Cutting planes from counting electrons and coupling spins: 7 electrons in 7 orbitals of NC···H···NH₂ with H1 2.35 Å from C and 1.02 Å from N4

The reacting complex NC···H···NH₂, with H1 2.35 Å from C and 1.02 Å from N4, in a straight line. Its heavy atoms lie in the xy plane. Bond lengths in Å: C–N3 1.14. We keep 7 electrons in 7 localized ROHF/cc-pVDZ orbitals of the doublet, and freeze the other 16. Filled in the mean field: 1 = sp(C), 2 = sp(N4), 3 = πz(C–N3). Half filled: 4 = π(C–N3). Empty: 5 = πz*(C–N3), 6 = π*(C–N3), 7 = σ*(H1–N4).

H = Σ h_pq E_pq + ½ Σ (pq|rs)(E_pq E_rs − δ_qr E_ps), where E_pq = a_p†a_q + b_p†b_q, and a and b annihilate up and down electrons. Our bounds are for this finite model, defined by these rounded integrals, with h_pq = h_qp, (pq|rs) = (qp|rs) = (rs|pq) and all others zero. Repulsion integrals under 2 were replaced by their mean field. All energies are in millihartree.
h11 = −2688, h22 = −1877, h33 = −2655, h44 = −2654, h55 = −2325, h66 = −2336, h77 = −1313, h12 = 7, h14 = −3, h16 = −4, h17 = 83, h24 = 8, h26 = 6, h27 = 41, h35 = −104, h46 = −120
(11|11) = 644, (11|22) = 171, (11|33) = 393, (11|44) = 384, (11|55) = 486, (11|66) = 497, (11|77) = 257, (22|22) = 711, (22|33) = 125, (22|44) = 124, (22|55) = 138, (22|66) = 140, (22|77) = 501, (33|33) = 562, (33|44) = 522, (33|55) = 526, (33|66) = 483, (33|77) = 166, (44|44) = 581, (44|55) = 491, (44|66) = 521, (44|77) = 164, (55|55) = 554, (55|66) = 509, (55|77) = 191, (66|66) = 555, (66|77) = 194, (77|77) = 666
(13|13) = 23, (14|14) = 20, (15|15) = 66, (16|16) = 70, (17|17) = 10, (27|27) = 30, (34|34) = 24, (35|35) = 144, (36|36) = 14, (45|45) = 14, (46|46) = 137, (56|56) = 22
(11|14) = −3, (11|16) = 3, (11|17) = −49, (11|24) = −2, (11|26) = −3, (11|27) = −11, (11|35) = 115, (11|46) = 111, (22|17) = 23, (22|24) = 5, (22|26) = 7, (22|27) = −2, (22|35) = 16, (22|46) = 16, (33|14) = 2, (33|17) = −27, (33|24) = −3, (33|26) = −2, (33|27) = −6, (33|35) = −62, (33|46) = −51, (44|14) = 2, (44|17) = −26, (44|24) = −3, (44|26) = −2, (44|27) = −5, (44|35) = −63, (44|46) = −72, (55|17) = −37, (55|24) = −3, (55|26) = −2, (55|27) = −7, (55|35) = 5, (66|17) = −38, (66|24) = −3, (66|26) = −3, (66|27) = −7, (66|35) = 12, (66|46) = 17, (77|12) = −2, (77|17) = 29, (77|24) = 3, (77|26) = 3, (77|27) = −25, (77|35) = 30, (77|46) = 29
(12|27) = 2, (13|15) = 37, (13|37) = −2, (13|57) = −4, (14|16) = 35, (14|35) = −2, (14|46) = −3, (14|47) = −2, (14|67) = −4, (15|37) = −4, (15|57) = −8, (16|47) = −4, (16|67) = −8, (17|35) = −12, (17|46) = −12, (27|35) = −2, (27|46) = −2, (34|36) = −4, (34|45) = −6, (34|56) = 18, (35|46) = 112, (36|45) = 14, (36|56) = 3, (45|56) = 2

How far can a lower bound on the energy E of the lowest doublet be raised by linear inequalities that can be derived by hand, with no new matrix conditions? The variational 2-RDM (two-electron reduced density matrix) lower bound, or bootstrap, is a semidefinite program. Its unknowns are the one- and two-body moments (expectation values), and it minimizes ⟨H⟩ under conditions that the true state meets. The moments that it finds, the minimizer, need not be those of any state. They can be taken real, and averaged over spin rotations and the changes of orbitals' signs that leave H unchanged. For an open shell, averaging over rotations makes the program smaller but the bound weaker. We start with the sum rules ⟨N⟩ = 7, ⟨E_pq N⟩ = 7⟨E_pq⟩ and ⟨S²⟩ = ¾, and with ⟨O†O⟩ ≥ 0 for every O that removes two electrons (the P condition), adds two (Q) or moves one (G). At each step we try several further conditions, and keep the cheapest that gains at least nine tenths as much as the best.

For orbital 1, say, n1 = E11, m1 = 2 − n1, q1 = n1 − 1, S1 is its spin, and z1, s1 and d1 project on zero, single and double occupation. A configuration lists the number of electrons in each orbital. The upper bound comes from a truncated configuration-interaction (CI) trial state, here CI with a fixed number of electrons in each group of orbitals (1 in {1}, 2 in {2,7}, 2 in {3,5}, 2 in {4,6}), at −10508.516. Its main configurations, with their weights rounded down, are 1222000 79.4%, 1221010 9.5%, 1212100 6.6%, 1202200 1.2%, 1211110 1.1%, 1220020 1.0%. We build several such states with the help of full CI, which is affordable here, and pick one with a small error. Full CI also guides the search, by showing how much is left to gain. Numbers are computed in floating point unless they are called proved. Proved bounds are rounded outwards. Unproved energies and gains can be off by 1 in their last digit, as we round them so that they add up. Working uses the printed numbers, an expectation value given without working uses the unrounded moments, and a 0 may be a small number rounded.

Step 1. P, Q and G give −10541.214, which leaves a gap of 32.698. We show a few of the moments, rounded, in units of 10⁻³. We mostly pick ones that differ a lot from the trial state's, or that a test below depends on.
moment | meaning | trial state | minimizer
d6 | π*(C–N3) doubly occupied | 15 | 42
n6 | electrons in π*(C–N3) | 142 | 114
q1 | excess electrons in sp(C) | 0 | 538
s1 | sp(C) singly occupied | 1000 | 410
m3n5 | holes in πz(C–N3) times electrons in πz*(C–N3) | 154 | 186
n5n6 | electrons in πz*(C–N3) times electrons in π*(C–N3) | 31 | 116
E53E64 | electrons from πz(C–N3) to πz*(C–N3) and from π(C–N3) to π*(C–N3) | −183 | −256
Against the trial state, the minimizer changes the terms of H that move no electrons by −83.76. Among the others, it saves most on moving two electrons from πz(C–N3) and π(C–N3) to πz*(C–N3) and π*(C–N3) (−16.58), then a pair from sp(C) to π*(C–N3) (−13.22), then a pair from sp(C) to πz*(C–N3) (−12.02).

To find the numbered tests, we scan thousands of simple inequalities at the minimizer, and pick a few that it breaks, favouring short ones with a large estimated gain. For contrast, we sometimes add one that it meets.

(1) An odd number of electrons in π(C–N3), πz*(C–N3) and π*(C–N3) leaves a net spin. With Y = m4 + n5 − n6 − 1 and T = S4 − S5 + S6, Y + 2Tz is odd, so its square is at least 1, and averaging over rotations gives 3Y² + 4T² ≥ 3.
⟨Y²⟩ = ⟨1 − m4 − n5 + 3 n6 + 2 z4 + 2 d5 + 2 d6 + 2 m4n5 − 2 m4n6 − 2 n5n6⟩ = 1000 − 391 − 102 + 3(114) + 2(17) + 2(43) + 2(42) + 2(72) − 2(196) − 2(116) = 573
⟨T²⟩ = ⟨¾ s4 + ¾ s5 + ¾ s6 − 2 S4·S5 + 2 S4·S6 − 2 S5·S6⟩ = ¾(357) + ¾(17) + ¾(30) − 2(12) + 2(−23) − 2(−4) = 241
⟨3Y² + 4T² − 3⟩ = 3(573) + 4(241) − 3000 = −317, which is impossible. The trial state gives 251. Mixing in 317/568 ≈ 56% of the trial state would repair it, so alone it can close at most that much of the gap.

(2) X = m3 − n5, or 2 less the electrons in πz(C–N3) and πz*(C–N3), takes integer values, so X² ≥ X.
⟨X⟩ = ⟨m3 − n5⟩ = 360 − 102 = 258
⟨X²⟩ = ⟨m3 + n5 + 2 z3 + 2 d5 − 2 m3n5⟩ = 360 + 102 + 2(20) + 2(43) − 2(186) = 216
⟨½X(X − 1)⟩ = ½(216) − ½(258) = −21, which is impossible. The trial state gives 0.

(3) The spin of sp(C) can couple to π*(C–N3) only while that holds one electron, and S1·S6 is −¾ in a singlet and ¼ in a triplet. So S1·S6 ≤ ¼ s6.
⟨¼ s6 − S1·S6⟩ = ¼(30) − 14 = −6.5, which is impossible. The trial state gives 3.8. So alone it can close at most 6.5/10.3 ≈ 63% of the gap.

A condition's cost is its number of Lagrange multipliers: one for an equation or inequality, and r(r + 1)/2 for each spin block with r rows, which makes 3724 for P, Q and G. Its gain is the rise in the bound when we add it and solve again.
condition | cost | gain
(1) alone | 1 | 1.813
(2) alone | 1 | 0.688
(3) alone | 1 | 0.341
(1), (2) and (3) | 3 | 2.165
(2) for every choice of orbitals | 21 | 1.234
(3) for every choice of orbitals | 42 | 0.974
(1) for every choice of orbitals | 105 | 2.718
We keep (1) for every choice of orbitals, and the gap falls to 29.980.

Step 2.
moment | meaning | trial state | minimizer
d5 | πz*(C–N3) doubly occupied | 18 | 42
d6 | π*(C–N3) doubly occupied | 15 | 41
q1 | excess electrons in sp(C) | 0 | 505
s1 | sp(C) singly occupied | 1000 | 446
E53E64 | electrons from πz(C–N3) to πz*(C–N3) and from π(C–N3) to π*(C–N3) | −183 | −253

(4) W = S4·S6 − 2 S1·S6 vanishes unless π*(C–N3) has an unpaired electron. If only orbital 4 has one too, W ≥ −¾, and if only 1 has, W ≥ −½. If both have, W is −¼ in the quartet and ¼ ± ½√7 in the doublets. So, rounding down, W ≥ −(9/8) s6.
⟨(9/8) s6 + S4·S6 − 2 S1·S6⟩ = (9/8)(32) + (−34) − 2(17) = −32, which is impossible. The trial state gives 20.9. So alone it can close at most 32/52.9 ≈ 60% of the gap.

(5) The spin of sp(C) can couple to πz*(C–N3) only while that holds one electron. So S1·S5 ≤ ¼ s5.
⟨¼ s5 − S1·S5⟩ = ¼(17) − 12 = −7.75, which is impossible. The trial state gives 5.3. So alone it can close at most 7.75/13.05 ≈ 59% of the gap.

(6) An orbital that is empty or doubly occupied acts as a spin ½ (Anderson's pseudospin), which adding a pair flips. W = ¼[(n5 − 1)(n6 − 1) + (E56² + E65²)] is a product of the pseudospins of πz*(C–N3) and π*(C–N3). It is ¼ or −¾ if neither is singly occupied, and otherwise 0. So W ≤ ¼(1 − s6).
⟨¼(1 − s6) − W⟩ = ⟨¼ n5 + ½ d6 − ¼ n5n6 − ½ E65²⟩ = ¼(102) + ½(41) − ¼(75) − ½(40) = 7.25, so it holds. The trial state gives 29.4.

(7) An odd number of electrons in π(C–N3) leaves a net spin. With Y = m4 − 1 and T = S4 + 2 S6, Y + 2Tz is odd, so 3Y² + 4T² ≥ 3.
⟨Y²⟩ = ⟨1 − m4 + 2 z4⟩ = 1000 − 379 + 2(17) = 655
⟨T²⟩ = ⟨¾ s4 + 3 s6 + 4 S4·S6⟩ = ¾(346) + 3(32) + 4(−34) = 219.5
⟨3Y² + 4T² − 3⟩ = 3(655) + 4(219.5) − 3000 = −157, which is impossible. The trial state gives 434. So alone it can close at most 157/591 ≈ 27% of the gap.

condition | cost | gain
(4) alone | 1 | 1.043
(5) alone | 1 | 0.454
(7) alone | 1 | 0.218
(2) for every choice of orbitals | 21 | 0.074
(5) for every choice of orbitals | 42 | 2.264
(6) for every choice of orbitals | 42 | 0.000
(7) for every choice of orbitals | 42 | 0.382
(3) for every choice of orbitals | 42 | 2.264
(4) for every choice of orbitals | 210 | 1.612
The last addition has cut the gain of (2) for every choice of orbitals from 1.234 to 0.074. We keep (5) for every choice of orbitals, and the gap falls to 27.716.

Step 3. The unit is now 10⁻⁴.
moment | meaning | trial state | minimizer
n5 | electrons in πz*(C–N3) | 1176 | 1038
q1 | excess electrons in sp(C) | 0 | 4861
s1 | sp(C) singly occupied | 10000 | 4695
m2n7 | holes in sp(N4) times electrons in σ*(H1–N4) | 15 | 77
E53E64 | electrons from πz(C–N3) to πz*(C–N3) and from π(C–N3) to π*(C–N3) | −1828 | −2714

(8) X = m2 − n7, or 2 less the electrons in sp(N4) and σ*(H1–N4), takes integer values, so X² ≥ X.
⟨X⟩ = ⟨m2 − n7⟩ = 97 − 41 = 56
⟨X²⟩ = ⟨m2 + n7 + 2 z2 + 2 d7 − 2 m2n7⟩ = 97 + 41 + 2(9) + 2(11) − 2(77) = 24
⟨½X(X − 1)⟩ = ½(24) − ½(56) = −16, which is impossible. The trial state gives 0.

(9) An odd number of electrons in πz*(C–N3) leaves a net spin. With Y = 2 m3 − n5 − 1 and T = S5 + 2 S7, Y + 2Tz is odd, so 3Y² + 4T² ≥ 3.
⟨Y²⟩ = ⟨1 + 3 n5 + 8 z3 + 2 d5 − 4 m3n5⟩ = 10000 + 3(1038) + 8(171) + 2(353) − 4(1632) = 8660
⟨T²⟩ = ⟨¾ s5 + 3 s7 + 4 S5·S7⟩ = ¾(331) + 3(19) + 4(−3) ≈ 293
⟨3Y² + 4T² − 3⟩ = 3(8660) + 4(293) − 30000 = −2848, which is impossible. The trial state gives 10.1.

A triangle inequality says that the probabilities of an occupation pattern on three spin orbitals and of its opposite have a nonnegative sum.
condition | cost | gain
(8) alone | 1 | 0.150
(9) alone | 1 | 0.595
(8) and (9) | 2 | 0.741
(8) for every choice of orbitals | 21 | 0.220
(3) for every choice of orbitals | 42 | 0.000
(9) for every choice of orbitals | 210 | 1.266
(4) for every choice of orbitals | 210 | 0.000
all triangle inequalities | 728 | 2.473
We keep all triangle inequalities, and the gap falls to 25.243.

Step 4.
moment | meaning | trial state | minimizer
n6 | electrons in π*(C–N3) | 1416 | 1057
q1 | excess electrons in sp(C) | 0 | 5713
s1 | sp(C) singly occupied | 10000 | 3752
q1n5 | excess electrons in sp(C) times electrons in πz*(C–N3) | 0 | −535
E53E64 | electrons from πz(C–N3) to πz*(C–N3) and from π(C–N3) to π*(C–N3) | −1828 | −2748
Against the trial state, the minimizer changes the terms of H that move no electrons by −93.69. Among the others, it saves most on moving two electrons from πz(C–N3) and π(C–N3) to πz*(C–N3) and π*(C–N3) (−19.91), then a pair from sp(C) to π*(C–N3) (−12.13), then a pair from sp(C) to πz*(C–N3) (−11.19).

(10) An odd number of electrons in πz*(C–N3) and π*(C–N3) leaves a net spin. With Y = 2 q1 + n5 + n6 − 1 and T = S5 + S6, Y + 2Tz is odd, so 3Y² + 4T² ≥ 3.
⟨Y²⟩ = ⟨5 − 4 q1 − n5 − n6 − 4 s1 + 2 d5 + 2 d6 + 4 q1n5 + 4 q1n6 + 2 n5n6⟩ = 50000 − 4(5713) − 967 − 1057 − 4(3752) + 2(334) + 2(310) + 4(−535) + 4(−535) + 2(927) = 8978
⟨T²⟩ = ⟨¾ s5 + ¾ s6 + 2 S5·S6⟩ = ¾(300) + ¾(437) + 2(−73) ≈ 407
⟨3Y² + 4T² − 3⟩ = 3(8978) + 4(407) − 30000 = −1438, which is impossible. The trial state gives 1429. So alone it can close at most 1438/2867 ≈ 50% of the gap.

(11) W = S4·S6 − S3·S6 vanishes unless π*(C–N3) has an unpaired electron. If only orbital 4 has one too, W ≥ −¾, and if only 3 has, W ≥ −¼. If both have, W is 0 in the quartet and ±½√3 in the doublets. So, rounding down, W ≥ −⅞ s6.
⟨⅞ s6 + S4·S6 − S3·S6⟩ = ⅞(437) + (−327) − 109 ≈ −54, which is impossible. The trial state gives 398. So alone it can close at most 54/452 ≈ 12% of the gap.

condition | cost | gain
(10) alone | 1 | 0.542
(11) alone | 1 | 0.229
(10) and (11) | 2 | 0.645
(8) and (9) | 2 | 0.000
(10) for every choice of orbitals | 105 | 0.542
(11) for every choice of orbitals | 210 | 0.358
(9) for every choice of orbitals | 210 | 0.000
We keep (10) and (11), and the gap falls to 24.598.

One more scan finds no promising inequality that differs much from the earlier tests, so we stop.

Erdahl's T1 condition is ⟨O†O + OO†⟩ ≥ 0 for any sum O of products of three annihilators. The three-body terms cancel. T2 is like T1, but for products of a creator followed by two annihilators. T2′ extends T2 by letting each of its two squares add its own single annihilators, on any of the same orbitals, to O.
These four additions cost 877, and close 25% of the gap. Leaving out each addition in turn would lose 0.000, 2.022, 3.118 and 0.645. So (1) for every choice of orbitals could now be dropped. For comparison, P, Q and G would leave 11.450 with all of T1 at a cost of 6958, or 3.170 with all of T2′ at a cost of 74781. On top of all of T2′, our inequalities would still gain 0.071, so it doesn't imply them all.

For the member of the multiplet with Sz = S, which S₊ annihilates, instead of the average over rotations, P, Q and G alone would cost 10675 and leave an energy gap of 14.702.

For the conditions that we kept, the Lagrange multipliers write H as a constant plus terms with nonnegative expectation values (a sum-of-squares certificate, too long to print). Rounding them and the trial state, checking in exact arithmetic and rounding the result outwards proves −10533.115 ≤ E ≤ −10508.516.
Evaluating the certificate in the trial state shows where the remaining gap is, rounded so as to add up: 6.308 in P, 8.053 in Q, 5.281 in G, 0.026 in (1) for every choice of orbitals, 2.420 in (5) for every choice of orbitals, 0.826 in all triangle inequalities and 1.684 in (10) and (11). Full CI gives −10509.927, so 1.411 of the gap is the trial state's own error.